Raising a lower bound one three-body moment at a time: 5 electrons in 4 orbitals of the methyleneamidogen radical with its C–H3 and C–H4 bonds stretched to 1.25 Å

The methyleneamidogen radical (CH₂N, SMILES C=[N]), with its C–H3 and C–H4 bonds stretched from 1.10 to 1.25 Å. It lies in the yz plane. Bond lengths in Å: C–N 1.21. We keep 5 electrons in 4 atom-centred combinations of ROHF/6-31G* orbitals of the doublet, and freeze the other 10. They are 1 = sp(N), 2 = px(C), 3 = px(N), 4 = py(N).

Let a_p and b_p remove an up and a down electron from orbital p, and E_pq = a_p†a_q + b_p†b_q. Then H = Σ h_pq E_pq + ½ Σ (pq|rs) (E_pq E_rs − δ_qr E_ps) is defined by these rounded integrals, with h_pq = h_qp and (pq|rs) = (qp|rs) = (rs|pq). Any others are set to zero. That can drop small repulsion integrals. With that and the rounding, this H is only a model of the active space. Energies are in millihartree.
h11 = −2884, h22 = −1734, h33 = −2669, h44 = −2488, h23 = −137
(11|11) = 765, (11|22) = 311, (11|33) = 656, (11|44) = 587, (22|22) = 618, (22|33) = 371, (22|44) = 358, (33|33) = 737, (33|44) = 596, (44|44) = 599
(12|12) = 4, (13|13) = 95, (14|14) = 81, (23|23) = 7, (24|24) = 2, (34|34) = 32
(11|23) = −21, (22|23) = −7, (33|23) = −12, (44|23) = −10
(12|13) = −12

E₀ is the lowest energy of this finite-basis H for N↑ = 3 up and N↓ = 2 down electrons. Write u_p = a_p†a_p and d_p = b_p†b_p for the occupations. ⟨H⟩ is linear in the moments, the expectation values of normal-ordered products, which make up the reduced density matrices (RDMs). As H is real, we can take the state to be real, so that a product and its adjoint have the same moment. Minimizing ⟨H⟩ over all values of the moments that meet a chosen set of necessary conditions is a semidefinite program, and gives a lower bound (the variational 2-RDM method, or bootstrap).

The N-representability conditions that we impose are:
- Sum rules: ⟨(N↑ − 3)X⟩ = ⟨(N↓ − 2)X⟩ = 0, where X is 1, a_p†a_q or b_p†b_q.
- Products of occupations have the moments of some probability distribution over determinants. Any other moment has the box bounds ±0.5.
- The square O†O has ⟨O†O⟩ ≥ 0 for every real combination O of the operators in a chosen basis, so that their moment matrix ⟨A†B⟩ is positive semidefinite. It has a block for each way of changing N↑ and N↓: a†a (with b†b and 1), a†b, b†a, aa, ba, bb, a†a†, a†b†, b†b†, a, b, a† and b†. Complete blocks give the P (pair), Q (hole pair) and G (particle–hole) conditions.

This H is small enough to diagonalize, so we do that first. To make a trial state, we take the main kets of the exact lowest state, and optimize and round their amplitudes. This trial state, which we don't normalize, gives an upper bound. In its kets, pq creates the singlet pair a_p†b_q† + a_q†b_p†, pp creates a_p†b_p†, and a lone p creates a_p†.
ψ = 50|11 23 4⟩ + 35|11 33 4⟩ + 29|11 22 4⟩ + 5|11 34 2⟩ − 3|22 33 4⟩
Its energy is U ≈ −7906.636, and its correlation energy, counted from the determinant of its most occupied natural orbitals, is 34. The orbitals hold 2.00, 0.94, 1.06 and 1.00 electrons. By the gap we mean U minus the lower bound, and by a gain or loss a rise or fall of the lower bound.

Let T be a product that moves one or two electrons, and let Π project on a pattern of occupations of some spin orbitals that T leaves alone, its spectators. The Cauchy–Schwarz inequality gives |⟨ΠT⟩| ≤ √(⟨ΠT†T⟩⟨ΠTT†⟩), which is the condition from a 2×2 moment matrix. For T = a1†a2, say, T†T = u2(1 − u1) and TT† = u1(1 − u2). So the right side has the probabilities of the determinants that ΠT acts on and leads to, and our distribution gives both. With one spectator for a T that moves two electrons, or two for a T that moves one, the left sides for all the patterns share a single new three-body moment z: the average of T times the spectators' occupations. Each confines z to an interval, and if the intervals don't meet, the minimizer is ruled out.

We start with these operators in the basis:
Complete blocks: aa, ba, bb, a†a†, a†b†, b†b†
The bound is then −7910.61.

At each step we add one three-body moment with its inequalities. A candidate's conflict is the highest lower end of its intervals minus the lowest upper end, which is never positive in a true state. We work it out for every new moment whose patterns can all occur. Where it is positive, we shortlist the moments with the largest conflicts, the best by a cheap score that uses ψ, and a few at random. We try each candidate by solving again, and keep the best. Those that we show or work through are picked afterwards: the winner, and a random sample of the others. Choices are made before rounding, and ties or very near ties are broken arbitrarily. Gains, losses and computed bounds follow from the rounded gaps, so a very small gain or loss shows as zero. Moments, matrix entries, weights and other diagnostics are each rounded from unrounded values, so they can disagree in the last digits, or show as zero when small. Numbers are computed in floating point unless they are called proved. Proved bounds are rounded outwards, and the windows between them come from the printed numbers, as do percentages. By the minimizer we mean the optimal moments, taken near their analytic centre if they aren't unique.

Step 1. The gap is 3.97. We try 16 candidates, and show 8.
The off-diagonal moments that lower the minimizer's energy most, relative to ψ, are ⟨a1†b1†b3a3⟩ = −0.024 (−0.013 in ψ; coefficient 190 in ⟨H⟩, counting every term with this moment), ⟨a3†b4†b3a4⟩ = −0.054 (−0.034 in ψ; coefficient 64 in ⟨H⟩), ⟨a1†b4†b1a4⟩ = −0.006 (0.000 in ψ; coefficient 162 in ⟨H⟩) and ⟨a1†b1†b4a4⟩ = −0.005 (0.000 in ψ; coefficient 162 in ⟨H⟩).
The minimizer's likeliest determinants have these probabilities (and in ψ): u1u3u4d1d2 0.36 (0.38), u1u2u4d1d3 0.30 (0.31), u1u3u4d1d3 0.16 (0.18), u1u2u4d1d2 0.10 (0.13), u1u3u4d1d4 0.022 (0.0000), u1u2u4d1d4 0.021 (0.0000), u1u2u3d1d3 0.010 (0.0000).
(a) Take T = a2†a3 and z = ⟨d2d3T⟩. The minimizer has ⟨T⟩ = 0.459 (0.4566 in ψ; coefficient −274 in ⟨H⟩), ⟨d2T⟩ = 0.217 (0.2189 in ψ; coefficient −14 in ⟨H⟩) and ⟨d3T⟩ = 0.241 (0.2377 in ψ; coefficient −24 in ⟨H⟩).
For d2 = 1 and d3 = 1, |z| ≤ √(0 × 0) = 0.000.
For d2 = 1 and d3 = 0, |⟨d2T⟩ − z| ≤ √(0.360 × 0.1042) = 0.194, so 0.023 ≤ z ≤ 0.411.
For d2 = 0 and d3 = 1, |⟨d3T⟩ − z| ≤ √(0.1621 × 0.299) = 0.220, so 0.021 ≤ z ≤ 0.461.
For d2 = 0 and d3 = 0, |⟨T⟩ − ⟨d2T⟩ − ⟨d3T⟩ + z| ≤ √(0.022 × 0.021) = 0.021, so −0.022 ≤ z ≤ 0.020.
The conflict is 0.023, and adding z gains 3.20.
(b) Take T = b2†b3 and z = ⟨u3d1T⟩. The minimizer has ⟨T⟩ = 0.463 (0.4611 in ψ; coefficient −274 in ⟨H⟩), ⟨u3T⟩ = 0.263 (0.2642 in ψ; coefficient −24 in ⟨H⟩) and ⟨d1T⟩ = 0.463 (0.4611 in ψ; coefficient −18 in ⟨H⟩).
For u3 = 1 and d1 = 1, |z| ≤ √(0.1723 × 0.370) = 0.252.
For u3 = 1 and d1 = 0, |⟨u3T⟩ − z| ≤ √(0 × 0) = 0.000, so 0.263 ≤ z ≤ 0.263.
For u3 = 0 and d1 = 1, |⟨d1T⟩ − z| ≤ √(0.299 × 0.1042) = 0.177, so 0.286 ≤ z ≤ 0.640.
For u3 = 0 and d1 = 0, |⟨T⟩ − ⟨u3T⟩ − ⟨d1T⟩ + z| ≤ √(0 × 0) = 0.000, so 0.263 ≤ z ≤ 0.263.
The conflict is 0.034, and adding z gains 3.46.
Other candidates:
T | spectators | conflict | gain
a2†a3 | d1, d2 | 0.023 | 3.00
a2†a3 | d1, d3 | 0.020 | 3.19
b2†b3 | u2, d4 | 0.034 | 3.25
a2†b4†b2a4 | d1 | 0.057 | 0.84
a2†b4†b2a4 | d3 | 0.057 | 0.84
a2†b4†b3a4 | d1 | 0.057 | 1.62
We keep T = b2†b3 with spectators u3 and d1.

Step 2. The gap is 0.506. We try 16 candidates, and show 8.
(a) Take T = a2†a3 and z = ⟨d1d3T⟩. The minimizer has ⟨T⟩ = 0.45698 (0.4566 in ψ; coefficient −274 in ⟨H⟩), ⟨d1T⟩ = 0.45698 (0.4566 in ψ; coefficient −42 in ⟨H⟩) and ⟨d3T⟩ = 0.23873 (0.2377 in ψ; coefficient −24 in ⟨H⟩).
For d1 = 1 and d3 = 1, |z| ≤ √(0.1864 × 0.3028) = 0.23758.
For d1 = 1 and d3 = 0, |⟨d1T⟩ − z| ≤ √(0.3796 × 0.1255) = 0.21827, so 0.23871 ≤ z ≤ 0.67525.
For d1 = 0 and d3 = 1, |⟨d3T⟩ − z| ≤ √(0.0000000065 × 0.000011) = 0.00000, so 0.23873 ≤ z ≤ 0.23873.
For d1 = 0 and d3 = 0, |⟨T⟩ − ⟨d1T⟩ − ⟨d3T⟩ + z| ≤ √(0.000000000006 × 0.0000038) = 0.00000, so 0.23873 ≤ z ≤ 0.23873.
The conflict is 0.00115, and adding z gains 0.045.
(b) Take T = b2†b3 and z = ⟨u2d1T⟩. The minimizer has ⟨T⟩ = 0.46099 (0.46113 in ψ; coefficient −274 in ⟨H⟩), ⟨u2T⟩ = 0.19386 (0.1970 in ψ; coefficient −14 in ⟨H⟩) and ⟨d1T⟩ = 0.46048 (0.4611 in ψ; coefficient −18 in ⟨H⟩).
For u2 = 1 and d1 = 1, |z| ≤ √(0.3028 × 0.1259) = 0.19525.
For u2 = 1 and d1 = 0, |⟨u2T⟩ − z| ≤ √(0.00102 × 0.000256) = 0.00051, so 0.19335 ≤ z ≤ 0.19437.
For u2 = 0 and d1 = 1, |⟨d1T⟩ − z| ≤ √(0.1864 × 0.3780) = 0.26544, so 0.19504 ≤ z ≤ 0.72592.
For u2 = 0 and d1 = 0, |⟨T⟩ − ⟨u2T⟩ − ⟨d1T⟩ + z| ≤ √(0.0000000049 × 0.000000000006) = 0.00000, so 0.19335 ≤ z ≤ 0.19335.
The conflict is 0.00169, and adding z gains 0.156.
Other candidates:
T | spectators | conflict | gain
a2†a3 | d2, d4 | 0.0018 | 0.084
a1†b1†b2a3 | d4 | 0.0073 | 0.096
a1†b1†b3a2 | d2 | 0.0069 | 0.094
a1†b1†b3a3 | d2 | 0.0046 | 0.096
b2†b3 | u1, d4 | 0.00026 | 0.002
a3†b4†b3a4 | d1 | 0.0068 | 0.202
We keep T = a3†b4†b3a4 with spectator d1.

Step 3. The gap is 0.304. We try 13 candidates, and show 6.
(a) Take T = a1†b1†b3a2 and z = ⟨d4T⟩. The minimizer has ⟨T⟩ = 0.0265 (0.023 in ψ; coefficient −24 in ⟨H⟩).
For d4 = 1, |z| ≤ √(0.0014 × 0.00059) = 0.0009.
For d4 = 0, |⟨T⟩ − z| ≤ √(0.000316 × 0.378) = 0.0109, so 0.0156 ≤ z ≤ 0.0374.
The conflict is 0.0147, and adding z gains 0.046.
(b) Take T = b2†b3 and z = ⟨u2d1T⟩. The minimizer has ⟨T⟩ = 0.46124 (0.46113 in ψ; coefficient −274 in ⟨H⟩), ⟨u2T⟩ = 0.19425 (0.1970 in ψ; coefficient −14 in ⟨H⟩) and ⟨d1T⟩ = 0.46082 (0.46113 in ψ; coefficient −18 in ⟨H⟩).
For u2 = 1 and d1 = 1, |z| ≤ √(0.3027 × 0.1249) = 0.19444.
For u2 = 1 and d1 = 0, |⟨u2T⟩ − z| ≤ √(0.00145 × 0.000120) = 0.00042, so 0.19383 ≤ z ≤ 0.19467.
For u2 = 0 and d1 = 1, |⟨d1T⟩ − z| ≤ √(0.1875 × 0.3784) = 0.26636, so 0.19446 ≤ z ≤ 0.72718.
For u2 = 0 and d1 = 0, |⟨T⟩ − ⟨u2T⟩ − ⟨d1T⟩ + z| ≤ √(0.000000000013 × 0.0000017) = 0.00000, so 0.19383 ≤ z ≤ 0.19383.
The conflict is 0.00063, and adding z gains 0.092.
Other candidates:
T | spectators | conflict | gain
a2†a3 | d1, d4 | 0.00087 | 0.004
a1†b1†b2a2 | d3 | 0.011 | 0.048
a1†b1†b2a3 | d3 | 0.014 | 0.048
a1†b1†b2a3 | d4 | 0.014 | 0.048
We keep T = b2†b3 with spectators u2 and d1.

Step 4. The gap is 0.212. We try 13 candidates, and show 10.
The minimizer's likeliest determinants have these probabilities (and in ψ): u1u3u4d1d2 0.38 (0.38), u1u2u4d1d3 0.30 (0.31), u1u3u4d1d3 0.19 (0.18), u1u2u4d1d2 0.12 (0.13), u1u2u3d1d4 0.0040 (0.0038), u2u3u4d3d4 0.0009 (0.0000), u2u3u4d2d3 0.0008 (0.0014).
Take T = a1†b1†b2a2 and z = ⟨d3T⟩. The minimizer has ⟨T⟩ = −0.0179 (−0.0158 in ψ; coefficient 8 in ⟨H⟩).
For d3 = 1, |z| ≤ √(0.000802 × 0.188) = 0.0123.
For d3 = 0, |⟨T⟩ − z| ≤ √(0.0000038 × 0) = 0.0000, so −0.0179 ≤ z ≤ −0.0179.
The conflict is 0.0056, and adding z gains 0.033.
Other candidates:
T | spectators | conflict | gain
a1†b1†b2a2 | d4 | 0.0056 | 0.033
a1†b1†b2a3 | d3 | 0.0072 | 0.033
a1†b1†b2a3 | d4 | 0.0072 | 0.033
a1†b1†b3a2 | d2 | 0.0080 | 0.033
a1†b1†b3a2 | d4 | 0.0080 | 0.033
a1†b1†b3a3 | d4 | 0.0046 | 0.033
b2†b3 | u4, d1 | 0.00029 | 0.002
b2†b3 | u4, d4 | 0.00029 | 0.002
a2†b4†b3a4 | d1 | 0.0012 | 0.004
We keep T = a1†b1†b2a2 with spectator d3.

Step 5. The gap is 0.179. We try 12 candidates, and show 9.
Take T = a2†a3 and z = ⟨d1d2T⟩. The minimizer has ⟨T⟩ = 0.45703 (0.4566 in ψ; coefficient −274 in ⟨H⟩), ⟨d1T⟩ = 0.45703 (0.4566 in ψ; coefficient −42 in ⟨H⟩) and ⟨d2T⟩ = 0.21807 (0.2189 in ψ; coefficient −14 in ⟨H⟩).
For d1 = 1 and d2 = 1, |z| ≤ √(0.3780 × 0.1247) = 0.21711.
For d1 = 1 and d2 = 0, |⟨d1T⟩ − z| ≤ √(0.1881 × 0.3036) = 0.23897, so 0.21806 ≤ z ≤ 0.69600.
For d1 = 0 and d2 = 1, |⟨d2T⟩ − z| ≤ √(0 × 0.000000000008) = 0.00000, so 0.21807 ≤ z ≤ 0.21807.
For d1 = 0 and d2 = 0, |⟨T⟩ − ⟨d1T⟩ − ⟨d2T⟩ + z| ≤ √(0 × 0) = 0.00000, so 0.21807 ≤ z ≤ 0.21807.
The conflict is 0.00096, and adding z gains 0.135.
Other candidates:
T | spectators | conflict | gain
a2†a3 | d1, d4 | 0.0010 | 0.068
a2†a3 | d2, d3 | 0.0010 | 0.135
a2†a3 | d2, d4 | 0.0020 | 0.135
a2†a3 | d3, d4 | 0.0020 | 0.135
b2†b3 | u4, d4 | 0.00070 | 0.032
a2†b4†b3a4 | d1 | 0.0027 | 0.027
a2†b4†b3a4 | d2 | 0.0027 | 0.027
a3†b4†b2a4 | d3 | 0.0020 | 0.006
We keep T = a2†a3 with spectators d2 and d3.

Step 6. The gap is 0.044. We try 2 candidates.
Take T = a1†b4†b1a4 and z = ⟨d2T⟩. The minimizer has ⟨T⟩ = −0.00028 (0.00000 in ψ; coefficient 162 in ⟨H⟩).
For d2 = 1, |z| ≤ √(0 × 0.000012) = 0.00000.
For d2 = 0, |⟨T⟩ − z| ≤ √(0 × 0.000041) = 0.00000, so −0.00028 ≤ z ≤ −0.00028.
The conflict is 0.00028, and adding z gains 0.023.
Other candidates:
T | spectators | conflict | gain
a1†b4†b1a4 | d3 | 0.00028 | 0.023
We keep T = a1†b4†b1a4 with spectator d2.

With 6 three-body moments, the bound is −7906.657 and the gap is 0.021. We stop here, because our limited search finds no candidate that gains much, though a wider one might. This is what each of the earlier moments is now worth:
T | spectators | gain when added | loss if removed now
b2†b3 | u3, d1 | 3.46 | 0.000
a3†b4†b3a4 | d1 | 0.202 | 0.002
b2†b3 | u2, d1 | 0.092 | 0.000
a1†b1†b2a2 | d3 | 0.033 | 0.173
a2†a3 | d2, d3 | 0.135 | 0.121
Adding all the 234 other such moments whose patterns can all occur would leave a gap of 0.021.
For comparison, complete P, Q and G conditions with our distribution over determinants but none of these inequalities would leave a gap of 0.020. Adding the T1 and T2 conditions as well, ⟨O†O + OO†⟩ ≥ 0 for every cubic O, would leave 0.020.

The sum-of-squares certificate for the conditions that we chose, rounded to rational numbers and verified in exact arithmetic, proves E₀ ≥ −7906.658.

With the trial state, we have proved −7906.658 ≤ E₀ ≤ −7906.635, a window of 0.023, or 0.068% of ψ's correlation energy. Our earlier diagonalization gave E₀ ≈ −7906.656, so the lower bound is off by 0.002 and the upper by 0.021.